Proving the ground-state spin of a ligand-bridged pair of spin-1 ions, with a hole as the crystal field varies

The cluster has five orbitals and five electrons, with model parameters in eV:
- ions A and B: orbitals d₁ and d₂ at ε = −2.8; U = 4, J = 0.6
- ligand L: orbital p at ε = 0; no interaction
Each atom has Σ εᵢnᵢ + U Σ nᵢ↑nᵢ↓, plus Kanamori's (U − 5J/2)nᵢnⱼ − 2J Sᵢ·Sⱼ + J(c†ᵢ↑c†ᵢ↓cⱼ↓cⱼ↑ + h.c.) for each pair of its orbitals. The hopping −t Σσ (c†ᵢσ cⱼσ + h.c.) has t = 1.2 for A(d₁)–L(p) and B(d₁)–L(p).

Let H(λ) be this Hamiltonian with λ eV added to the levels of A(d₁) and B(d₁). E(S) is the finite model's lowest energy with five electrons and total spin S. Which spin is lowest at each point of 1 ≤ λ ≤ 3?

Lower bounds are rounded down (after a tiny safety margin that can shift even round values), intervals where the spin is proved are rounded inwards, and those that contain a crossing outwards. Percentages come from the printed intervals.

Values on a grid prove nothing in between, but each E is a minimum of functions linear in λ, and so is concave. It therefore lies above the chord through any two lower bounds, between their points, and below the straight line ⟨H(λ)⟩ of any one trial state, whose slope is that state's occupation of the raised orbitals. The lower bounds below come from verified Cholesky factorizations (the numbers of multiplets are 75 for S = 1/2 and 24 for S = 3/2; 0.1 s in all), and the lines from the lowest state at each point, rounded upwards.

λ | E(1/2) ≥ | line above E(1/2) | E(3/2) ≥ | line above E(3/2) | other spins ≥
1 | −7.2758 | −8.8175 + 1.5419λ | −7.4545 | −9.0132 + 1.5589λ | −4.8001
1.5 | −6.5250 | −8.7185 + 1.4625λ | −6.6947 | −8.9167 + 1.4815λ | −3.8001
1.8 | −6.2106 | −7.0338 + 0.4575λ | −6.2568 | −8.8455 + 1.4383λ | −3.2001
1.845 | −6.1902 | −7.018 + 0.4488λ | −6.1922 | −8.8341 + 1.432λ | −3.1101
3 | −5.7755 | −6.6319 + 0.2856λ | −4.6215 | −8.5085 + 1.2957λ | −0.8001

The lines above E(3/2) from λ = 1 and 1.5 meet at λ ≈ 1.24677, at a height of −7.0696. The nearest rival chord, under E(1/2), is at −6.9053 there and clears both ends too, so S = 3/2 on that whole interval. Between λ = 3 and 1.845, the chord under E(3/2) minus the line −6.6319 + 0.2856λ above E(1/2) goes from 1.1536 to −0.087232, which gives S = 1/2 from 3 down to 1.927. The points were chosen one at a time, each near the middle of a long stretch that was still open. Using every interval's chords and the lines from its two ends, they decide this much:

point added | proved | share of the range left open
1 and 3 | S = 3/2 on (1, 1.22); S = 1/2 on (1.98, 3) | 38%
1.5 | S = 3/2 on (1, 1.67); S = 1/2 on (1.95, 3) | 14%
1.8 | S = 3/2 on (1, 1.842); S = 1/2 on (1.852, 3) | 0.50%
1.845 | S = 3/2 on (1, 1.8467); S = 1/2 on (1.8475, 3) | 0.040%

The quartet and the doublet cross somewhere in 1.8467 ≤ λ ≤ 1.8475. At λ = 1.845 their lines' slopes are 1.432 and 0.4488, so raising λ favours the doublet.